A stack of two layers of electrons

Fermions with the Coulomb interaction fill parallel planes, each with density 1/(πr_s²) and a neutralizing background in that plane, with no tunnelling. In Hartree units, we bound the ground-state energy per particle, ε, for d = 20, 40 and 80.

Layer | Height z | Charge | r_s | Flavours | Principal masses
1 | 0 | −1 | 30 | 4 | 5
2 | d | −1 | 60 | 6 | 1, 9

Bounds on ε are rounded outwards (lower ones down, upper ones up). Gaps and the trial's gain come from the printed numbers.

A layer with ν flavours has kinetic energy at least t = 1/(ν m r_s²), and its Fermi sea has the exchange energy −8/(3π√ν r_s), with m the masses' geometric mean and exchange reduced by the ellipse. From above, each layer is independently a sea, a polarized sea or a crystal (a polarized determinant of Gaussians on a triangular lattice). Let x be its share of the particles.

Layer | Share x | t | Exchange | Best state | Kinetic | Potential
1 | 4/5 | 0.0000556 | −0.0141 | crystal | 0.001165 | −0.035549
2 | 1/5 | 0.0000154 | −0.00537 | crystal | 0.000695 | −0.017661
So Σxt = 0.00005 and ε ≤ −0.0309.

From below (Onsager, Lieb–Narnhofer), smear each charge of layer i, and its background, over a ball of radius Rᵢ, and let zᵢⱼ be the layers' distances. By Newton's theorem that can only lower repulsion. The smeared energy is positive, once the self-energies 3x/(5R) are added. A sheet's potential is −2πn|z|, so unsmearing the backgrounds costs xᵢ⟨|zᵢⱼ + h − h′| − zᵢⱼ⟩/r_s,j² for each ordered pair of layers, h and h′ being heights in their balls. Within a layer that's 18xR/(35r_s²). For hollow shells 3/5 and 18/35 become 1/2 and 2/3.

d = 20 | 1 | 2
R | 30 | 34
R/r_s | 1.0 | 0.57
self-energy | 0.01600 | 0.00353
own background | 0.01371 | 0.00097
The overlap 1–2 (30 + 34 > 20) costs 0.00155. So ε ≥ 0.00005 − 0.01953 − 0.01468 − 0.00155, which certifies −0.0358.

d = 40 | 1 | 2
R | 32 | 45
R/r_s | 1.1 | 0.75
self-energy | 0.01500 | 0.00267
own background | 0.01463 | 0.00129
The overlap 1–2 (32 + 45 > 40) costs 0.00039. So ε ≥ 0.00005 − 0.01767 − 0.01592 − 0.00039, which certifies −0.0340.

d = 80 | 1 | 2
R | 32 | 64
R/r_s | 1.1 | 1.1
self-energy | 0.01500 | 0.00188
own background | 0.01463 | 0.00183
The overlap 1–2 costs less than 0.00001. So ε ≥ 0.00005 − 0.01688 − 0.01646 − 0.00001, which certifies −0.0333.

ε ≥ | d = 20 | d = 40 | d = 80
equal shells | −0.0373 (R = 25) | −0.0357 (R = 27) | −0.0355 (R = 28)
unequal shells | −0.0373 | −0.0353 | −0.0346
unequal balls | −0.0358 | −0.0340 | −0.0333
best gap/0.0310, the trial's gain over Σxt | 16% | 10% | 7.7%